The order of the low levels of Ne₂¹⁸⁺ at R = 0.8 bohr

Two electrons move in the continuum around fixed nuclei: Ne(1) and Ne(2) are a distance R apart, where R = 0.8. In atomic units Ĥ = h₁ + h₂ + 1/r₁₂, with h = −∇²/2 − 10/r_Ne(1) − 10/r_Ne(2). Energies omit the nuclear repulsion, 100/0.8 = 125. The point group is D∞h, of whose rotations about the z axis only multiples of 45° are used to sort the states. Levels are numbered 1¹Σg⁺, 2¹Σg⁺, … in each sector. How much of their order can be proved?

Bounds are rounded outwards (lower ones down, upper ones up). Gaps come from the printed numbers.

The states of h below −13.3 are counted by the eigenvalues above 1 of its Birman–Schwinger kernel. Expanding that in 1300 Sturmians, with a bound on the rest, shows that eigenvalue number 18 is at most 0.956, so there are only 17: 4×σg + 3×σu + 3×πu + πg + δg. Gaussian orbitals |i⟩ approximate those, and πg + 2×σg + 2×σu + πu more allow for correlation. Bounds on their residuals prove h ≥ Σ eᵢ|i⟩⟨i| − 13.3(1 − P), where P projects on all 25. These are the main ones used below, with their radius about the centre of charge and their e:

orbital | √⟨r²⟩ | e
1σg | 0.427 | −62.759
1σu | 0.432 | −62.363
2σg | 0.401 | −29.852
1πu | 0.550 | −25.952
3σg | 0.77 | −22.178
1πg | 0.64 | −21.940
2σu | 0.81 | −21.249

Without repulsion a configuration has its bare energy, the sum of its e. A state with an electron outside P is only known to lie above −62.759 − 13.3 = −76.059, a ceiling on every bound from these orbitals. Bazley's projection restores part of the repulsion: by Cauchy–Schwarz, 1/r₁₂ is at least the operator that is (Q r₁₂ Q)⁻¹ on a set Q of configurations and 0 elsewhere, so that replacement lowers every level. Here Q holds all 625 products, and the true Ĥ in the same space gives upper bounds (17 s). Each gap is relative to the level's distance below the one-electron ion at −62.757.

level | leading configuration (uncertified) | its bare energy | lower | upper | gap
1¹Σg⁺ | (1σg)² 58% | −62.759 − 62.759 = −125.518 | −123.892 | −123.880 | 0.020%
1³Σu⁺ | 1σg 1σu over 99% | −62.759 − 62.363 = −125.122 | −123.850 | −123.843 | 0.011%
1¹Σu⁺ | 1σg 1σu over 99% | −62.759 − 62.363 = −125.122 | −119.741 | −119.024 | 1.3%
2¹Σg⁺ | (1σu)² 58% | −62.363 − 62.363 = −124.726 | −119.696 | −118.986 | 1.3%
1³Σg⁺ | 1σg 2σg over 99% | −62.759 − 29.852 = −92.611 | −90.577 | −90.530 | 0.17%
3¹Σg⁺ | 1σg 2σg 99% | −62.759 − 29.852 = −92.611 | −90.296 | −90.136 | 0.58%
2³Σu⁺ | 1σu 2σg over 99% | −62.363 − 29.852 = −92.215 | −90.177 | −90.127 | 0.18%
2¹Σu⁺ | 1σu 2σg 99% | −62.363 − 29.852 = −92.215 | −89.934 | −89.788 | 0.54%
1³Πu | 1σg 1πu 98% | −62.759 − 25.952 = −88.711 | −87.002 | −86.959 | 0.18%
1¹Πu | 1σg 1πu 97% | −62.759 − 25.952 = −88.711 | −86.900 | −86.824 | 0.32%
1³Πg | 1σu 1πu 97% | −62.363 − 25.952 = −88.315 | −86.604 | −86.561 | 0.18%
1¹Πg | 1σu 1πu 96% | −62.363 − 25.952 = −88.315 | −86.551 | −86.485 | 0.28%
2³Σg⁺ | 1σg 3σg 87% | −62.759 − 22.178 = −84.937 | −83.635 | −83.607 | 0.13%
4¹Σg⁺ | 1σg 3σg 82% | −62.759 − 22.178 = −84.937 | −83.579 | −83.536 | 0.21%
3¹Σu⁺ | 1σu 3σg 66% | −62.363 − 22.178 = −84.541 | −83.378 | −83.356 | 0.11%
3³Σu⁺ | 1σu 3σg 70% | −62.363 − 22.178 = −84.541 | −83.367 | −83.345 | 0.11%
2³Πg | 1σg 1πg 97% | −62.759 − 21.940 = −84.699 | −82.896 | −82.803 | 0.46%
2¹Πg | 1σg 1πg 95% | −62.759 − 21.940 = −84.699 | −82.735 | −82.548 | 0.94%
2³Πu | 1σu 1πg 98% | −62.363 − 21.940 = −84.303 | −82.519 | −82.428 | 0.46%
2¹Πu | 1σu 1πg 96% | −62.363 − 21.940 = −84.303 | −82.356 | −82.173 | 0.94%
4³Σu⁺ | 1σg 2σu 70% | −62.759 − 21.249 = −84.008 | −82.163 | −82.087 | 0.39%

The same calculation puts every other level at −81.914 or above, so exactly 7·1 + 4·2 + 6·3 + 4·6 = 57 states lie lower, counting each level's spin and spatial degeneracy. The proved order is 1¹Σg⁺ < 1³Σu⁺ < {1¹Σu⁺, 2¹Σg⁺} < 1³Σg⁺ < {3¹Σg⁺, 2³Σu⁺} < 2¹Σu⁺ < 1³Πu < 1¹Πu < 1³Πg < 1¹Πg < 2³Σg⁺ < 4¹Σg⁺ < {3¹Σu⁺, 3³Σu⁺} < 2³Πg < 2¹Πg < 2³Πu < 2¹Πu < 4³Σu⁺, with overlapping enclosures in braces. Repulsion puts 3³Σu⁺ below 2¹Πg, although 1σu 3σg starts 0.158 above 1σg 1πg.

Separate Temple–Lehmann bounds with correlated Gaussians narrow 1¹Σg⁺ to [−123.880884, −123.880827], 1³Σu⁺ to [−123.844076, −123.843965], 1¹Σu⁺ to [−119.0441189, −119.0440665] and 2¹Σg⁺ to [−119.005071, −119.005013]. That sharpens the order to 1¹Σg⁺ < 1³Σu⁺ < 1¹Σu⁺ < 2¹Σg⁺ < 1³Σg⁺ < {3¹Σg⁺, 2³Σu⁺} < 2¹Σu⁺ < 1³Πu < 1¹Πu < 1³Πg < 1¹Πg < 2³Σg⁺ < 4¹Σg⁺ < {3¹Σu⁺, 3³Σu⁺} < 2³Πg < 2¹Πg < 2³Πu < 2¹Πu < 4³Σu⁺.

Where one configuration makes up at least half of both a triplet and a singlet of the same symmetry, the best of these enclosures test Hund's rule. The means are those of the pure configuration in each spin:

configuration | levels | ⟨r₁₂⟩ | ⟨1/r₁₂⟩ | singlet − triplet | lower level
1σg 1σu | 1³Σu⁺, 1¹Σu⁺ | 0.811, 0.220 | 1.27, 6.23 | [4.7998461, 4.8000095] | triplet
1σg 2σg | 1³Σg⁺, 3¹Σg⁺ | 0.551, 0.534 | 2.11, 2.54 | [0.234, 0.441] | triplet
1σu 2σg | 2³Σu⁺, 2¹Σu⁺ | 0.560, 0.532 | 2.12, 2.50 | [0.193, 0.389] | triplet
1σg 1πu | 1³Πu, 1¹Πu | 0.657, 0.634 | 1.84, 2.04 | [0.059, 0.178] | triplet
1σu 1πu | 1³Πg, 1¹Πg | 0.652, 0.645 | 1.86, 2.02 | [0.010, 0.119] | triplet
1σg 3σg | 2³Σg⁺, 4¹Σg⁺ | 0.813, 0.804 | 1.56, 1.78 | [0.028, 0.099] | triplet
1σu 3σg | 3³Σu⁺, 3¹Σu⁺ | 0.813, 0.806 | 1.58, 1.77 | [−0.033, 0.011] | undecided
1σg 1πg | 2³Πg, 2¹Πg | 0.701, 0.691 | 1.84, 2.07 | [0.068, 0.348] | triplet
1σu 1πg | 2³Πu, 2¹Πu | 0.710, 0.686 | 1.83, 2.08 | [0.072, 0.346] | triplet